A moment bootstrap for the Kondo–Hubbard model on the strained honeycomb lattice at n = 1

Spin-½ electrons move on an infinite two-dimensional lattice with sites A and B in each cell. Each site i also has a localized spin ½, labelled i′. Each cell's bonds, with the far end's cell offset in brackets, are of two types:
  α (zigzag chains): B–A(1,0), B–A(0,1), with t = 1
  β (between chains): A–B, with t = 0.7
Each site has three bonds.

  H = −Σ_bonds t T_ij + Σ_sites [(U/2) q_i² + J_K S_i·S_i′],

with T_ij = Σ_σ (c†_iσ c_jσ + h.c.), q_i = n_i − 1 and S_i the spin at i. Here U = 3 and J_K = 2. There is n = 1 electron per site, and e is the ground-state energy per site. Which families of operators raise the lower bound on e most?

Bounds on e are rounded outwards (lower ones down, upper ones up). Gaps and percentages come from the rounded bounds.

For any operators O_a, the matrix ⟨O_a† O_b⟩ is positive semidefinite. The expectation values (moments) of a ground state averaged over the symmetries of H, particle–hole included, obey this. So the least energy of all symmetric moments that do, and that have the given density, is a lower bound, which a sum of squares certifies. Sites are named by position, so B10 is site B of cell (1,0). The equation of motion
  [c↑(A11), H] = −[c↑(B01) + c↑(B10)] + 3(n↓(A11) − ½) c↑(A11) − 0.7 c↑(B11) + (S(A11′)·σ c(A11))↑
suggests which O to try, with σ the Pauli matrices.

Positive density matrices on single bonds, kept throughout, give e ≥ −2.4027. At that optimum the amplitudes g = ⟨c†_i↑ c_j↑⟩ around the unprimed orbital of a site have Σg² = 3 × 0.372² ≈ 0.415, above Pauli's limit ⟨n↑⟩(1 − ⟨n↑⟩) = 0.500 × 0.500 ≈ 0.250. Operators are taken from windows: those of radius 0 to 2, counted in bonds, around the sites B00 A01 hold 2, 6 and 14 sites. Taking as O every c_i and c†_i in the largest window gives −2.3322. That optimum has Σg² = 3 × 0.273² ≈ 0.224. The orbital is empty, spin up, spin down or doubly occupied with probabilities 0.0802, 0.4198, 0.4198 and 0.0802, for which Cauchy–Schwarz allows 0.4198(√0.0802 + √0.0802)² ≈ 0.135, so no state has these moments. Adding b_iσ = (2n_i,−σ − 1)c_iσ and S_i′ c_i gives −1.8345. With windows of radius 0, 1 and 2 this bound is −2.4027, −1.8434 and −1.8345.

Upper bounds come from trial states. Uncorrelated sites, filled at random so as to minimize just the on-site terms, have energy −1.5. A Fermi sea among frozen local spins (hardly any net spin) gives e ≤ −1.0529. Separate strips holding 5/6 of the bonds, in matrix-product states of bond dimension 120, give e ≤ −1.7045. A gap is the distance from a lower bound to −1.7045, relative to the energy −1.5 + 1.7045 = 0.2045 gained over the uncorrelated sites.

Each round now tries every remaining family and keeps the best. One-site operators fill the window of radius 2, and the others that of radius 1, which has 5 bonds. Here a pair i, j is a bond; a triple i, j, k is any three connected sites; l is two bonds from i. Adjoints and all spin components are included, and an index may be primed. A ground state also has ⟨[H, O]⟩ = 0, which is tried for number-conserving O of low degree whose equation needs no new moments. Trials above a size limit were skipped. Each entry is the rise of the rounded lower bound, in percent of the distance 0.1300 from −1.8345 to the upper bound, and 0 stands for anything under 0.05.
family | new moments at first | round 1 | round 2 | round 3 | round 4 | round 5 | round 6
{n_i, n_i², S_i S_i′, S_i, c†_i c_j} | 224 | 3.7 | 0.5 | 1.2 | 1.1 | 0.6 | kept
{c_i c_i, c_i c_j} | 27 | 3.7 | 0 | 0.5 | 0.1 | 0 | 0.1
q_i c_j | 55 | 3.8 | 0.8 | 2.7 | 1.6 | kept | kept
S_i c_j | 183 | 63.4 | kept | kept | kept | kept | kept
c†_i c_j c_j | 54 | 3.8 | 0.5 | 1.6 | 0.9 | 0.5 | 0.5
S_i S_j | 141 | 0 | 0 | 0 | 0 | 0 | not tried
S_i b_j | 183 | 39.2 | 3.4 | 2.8 | kept | kept | kept
q_i b_j | 55 | 4.2 | 0.3 | 1.3 | 0.4 | 0.4 | 0.4
c†_i c_j c_k | 362 | 0 | 3.5 | kept | kept | kept | kept
q_i q_j c_k | 205 | 0 | 0 | 0.3 | 0.1 | 0.2 | not tried
c†_i c_l | 36 | 0 | 0 | 0 | 0 | 0 | 1.1
q_i c_l | 85 | 0 | 0 | 1.4 | 0.5 | 0.2 | 0.2
⟨[H, O]⟩ = 0 | 0 | 0 | 0 | 0.2 | 0.5 | 0.5 | 1.1
Once S_i c_j is in, the gain from c†_i c_j c_k grows from 0% to 3.5%. Once c†_i c_j c_k is in, the gain from q_i c_j grows from 0.8% to 2.7%. Most of what S_i b_j offered in round 1 is also supplied by S_i c_j. Most of what q_i b_j offered in round 1 is also supplied by S_i c_j.

In the ladder each row adds to those above it. The last columns are some uncertified means at one optimum. Sums and limits use their unrounded values.
added | moments | largest matrix | seconds for this solve alone | lower bound | gap | S_i·S_i′ | q_i² | T_ij on α | T_ij on β | Σg² | its Cauchy–Schwarz limit
bonds only | 48 | 10 | <0.1 | −2.4027 | 341% | −0.390 | 0.257 | 1.488 | 1.488 | 0.415 | 0.191
c_i | 59 | 14 | <0.1 | −2.3322 | 307% | −0.548 | 0.160 | 1.094 | 1.094 | 0.224 | 0.135
{b_i, S_i′ c_i} | 123 | 42 | <0.1 | −1.8345 | 64% | −0.647 | 0.072 | 0.521 | 0.360 | 0.042 | 0.067
S_i c_j | 306 | 62 | 0.2 | −1.7521 | 23% | −0.652 | 0.088 | 0.466 | 0.328 | 0.034 | 0.081
c†_i c_j c_k | 745 | 98 | 0.9 | −1.7476 | 21% | −0.655 | 0.087 | 0.454 | 0.321 | 0.032 | 0.079
S_i b_j | 1092 | 118 | 2 | −1.7440 | 19% | −0.657 | 0.086 | 0.449 | 0.314 | 0.031 | 0.079
q_i c_j | 1192 | 128 | 2 | −1.7419 | 18% | −0.659 | 0.085 | 0.443 | 0.309 | 0.031 | 0.078
{n_i, n_i², S_i S_i′, S_i, c†_i c_j} | 1380 | 128 | 3 | −1.7411 | 18% | −0.660 | 0.085 | 0.443 | 0.306 | 0.030 | 0.078
⟨[H, O]⟩ = 0 | 1380 | 128 | 3 | −1.7397 | 17% | −0.662 | 0.085 | 0.436 | 0.306 | 0.030 | 0.078
A spin with three neighbours has Σ_j S_i·S_j ≥ −1.25. In the row 'bonds only', the unprimed orbital of a site holds a spin with probability 0.742, which allows −0.928, yet the sum is −1.056. The later rows respect this to 0.01 on that orbital.

From the bound −1.7397 after round 6, leaving out S_i c_j costs 0.0254; {b_i, S_i′ c_i} costs 0.0234; c_i costs 0.0087; c†_i c_j c_k costs 0.0044; S_i b_j costs 0.0016; q_i c_j costs 0.0015; {n_i, n_i², S_i S_i′, S_i, c†_i c_j} costs 0.0015; ⟨[H, O]⟩ = 0 costs 0.0014.

The gap 0.0352 of the best bound splits among the terms of H by the difference of their uncertified means:
term | coefficient per site | mean in the bound | in the best trial state | part of the gap
S_i·S_i′ | 2 | −0.6620 | −0.6846 | −0.045
q_i² | 1.5 | 0.0851 | 0.0699 | −0.023
T_ij on α bonds | −1 | 0.4362 | 0.3955 | 0.041
T_ij on β bonds | −0.35 | 0.3058 | 0.1281 | 0.062

Result: −1.7397 ≤ e ≤ −1.7045, a gap of 17%.